How a potential on S1 polarizes the rest of 2-cyanothiophene

2-Cyanothiophene, C₅H₃NS, is the planar ring S–C(CN)–CH–CH–CH, numbered 1 to 5 in that order, with C6–N7 on C2. The ring atoms lie on a circle in the yz plane, with z pointing from its centre to S1 and numbers increasing from +z towards +y, and outside bonds are radial. It has S1–C2 = 1.73, C2–C3 = 1.40, C3–C4 = 1.41, C4–C5 = 1.39, C5–S1 = 1.71, C2–C6 = 1.41, C6–N7 = 1.16 and C–H = 1.09 Å. Ĥ is the Coulomb Hamiltonian of 8 π electrons (48 more are frozen) in 7 orbitals: π₁² π₂² π₃² π₄² of Hartree–Fock (RHF) in cc-pVDZ, and the 3 virtual π combinations closest to the STO-3G space. Its rounded integrals define a finite-basis problem, not the continuum one. Energies are in Eh, with totals counted from E(RHF) = −643.044 Eh. The Fock levels are π₁ −0.570 (25% on C2), π₂ −0.491 (36% on N7), π₃ −0.371 (52% on S1), π₄ −0.348 (33% on C2), π₅ 0.140 (26% on C5), π₆ 0.297 (40% on C4) and π₇ 0.403 (37% on C6). Percentages are uncertified weights of orbitals on atoms and, below, of vectors in excitations i → a of the RHF determinant (only the largest are listed).

ψ is the lowest of 490 ¹A′ states (in Cs), with energy E₀. Let O_b be the number of π electrons on atom b, in Löwdin-orthogonalized projections of the valence STO-3G functions. Adding −εO_a to Ĥ, where a is S1, changes ⟨O_b⟩ by εR_b to first order. Bound R_b, first when b is C4. Bounds are rounded outwards. Widths are taken from the printed bounds; other table entries, intermediate steps and diagnostics use unrounded values.

As an exception, the self-response's ratio to the uncoupled one comes from the printed numbers. Its range is rounded outwards.

R_b = 2⟨f|K⁻¹|g⟩, where K = Ĥ − E₀, and f and g are the parts of O_aψ and O_bψ orthogonal to ψ. An untimed diagonalization, then verified, supplies ψ and the gap in K ⪰ Δ for each symmetry in which f has a part:
symmetry | states | lowest state | Δ | f consists of | ‖f‖ | ‖g‖ | ⟨f, g⟩
¹A′ | 489 | 53% π₃ → π₅ | 0.269 | 47% π₃ → π₅ and 21% π₁ → π₅ | 0.4846 | 0.6079 | −0.0177

For any x and y, with residuals r = f − Kx and s = g − Ky, J = ⟨f, y⟩ + ⟨x, s⟩ is off by ⟨r|K⁻¹|s⟩. As ‖2K⁻¹ − 1/Δ‖ ≤ 1/Δ, R_b lies in 2J + (⟨r, s⟩ ± ‖r‖‖s‖)/Δ (Barnsley–Robinson). With x = y = 0 this is (−0.01773 ± 0.4846×0.6079)/0.269 ≈ [−1.17, 1.03]. Taking x = f/ω, with f's mean excitation energy ω = 0.385, and y likewise, gives −0.1427 + (−0.001043 ± 0.1550×0.1118)/0.269 ≈ [−0.22, −0.08]. Later rows make J stationary in larger spaces: the span of O_cψ over all atoms c, or excitations of the determinant. Widths are relative to the uncertified R_b = −0.153.
x and y | dimension | ms | 2J | centre shift | ± | R_b | relative width | R_a
x = y = 0 | 0 | 3 | 0 | −0.066 | 1.095 | [−1.17, 1.03] | 1440% | [0.00, 1.75]
x ∝ f, y ∝ g | 1 | 4 | −0.143 | −0.004 | 0.064 | [−0.22, −0.08] | 92% | [1.21, 1.40]
span of all O_cψ | 6 | 4 | −0.147 | −0.009 | 0.058 | [−0.22, −0.09] | 85% | [1.23, 1.40]
singles | 12 | 4 | −0.084 | −0.103 | 0.568 | [−0.76, 0.39] | 752% | [0.93, 2.17]
up to doubles | 90 | 7 | −0.118 | −0.063 | 0.426 | [−0.61, 0.25] | 562% | [1.12, 1.96]
up to triples | 254 | 8 | −0.1483 | −0.0164 | 0.0481 | [−0.213, −0.116] | 63% | [1.29, 1.45]
up to quadruples | 419 | 14 | −0.1523 | −0.0037 | 0.0148 | [−0.171, −0.141] | 20% | [1.312, 1.343]
up to quintuples | 479 | 17 | −0.15326 | −0.000335 | 0.000458 | [−0.15406, −0.15313] | 0.61% | [1.3156, 1.3186]

The 6 vectors made from the correlated ψ give an interval 6.6 times narrower than the 90 excitations of the determinant.

For all atoms, beside the uncertified sum over uncoupled RHF orbitals:
b | bonds from S1 | ⟨f, g⟩ | uncoupled | x ∝ f, y ∝ g | span of all O_cψ | up to quintuples | first of all the trial spaces to fix the sign
S1 | 0 | 0.2348 | 0.904 | [1.21, 1.40] | [1.23, 1.40] | [1.3156, 1.3186] | x ∝ f, y ∝ g
C2 | 1 | −0.0906 | −0.209 | [−0.56, −0.35] | [−0.54, −0.39] | [−0.4676, −0.4659] | x ∝ f, y ∝ g
C5 | 1 | −0.0992 | −0.305 | [−0.52, −0.36] | [−0.51, −0.37] | [−0.4389, −0.4374] | x ∝ f, y ∝ g
C3 | 2 | −0.0199 | −0.214 | [−0.26, −0.09] | [−0.26, −0.11] | [−0.18937, −0.18841] | x ∝ f, y ∝ g
C4 | 2 | −0.0177 | −0.155 | [−0.22, −0.08] | [−0.22, −0.09] | [−0.15406, −0.15313] | x ∝ f, y ∝ g
C6 | 2 | 0.0011 | 0.005 | [−0.027, 0.063] | [−0.016, 0.053] | [0.01837, 0.01896] | up to quadruples
N7 | 3 | −0.0085 | −0.025 | [−0.15, −0.01] | [−0.123, −0.052] | [−0.08876, −0.08793] | x ∝ f, y ∝ g

Alternation of the sign with the number of bonds provably fails at C3 and C4. By the best bounds on R_a, the self-response is 1.45 to 1.46 times the uncoupled one.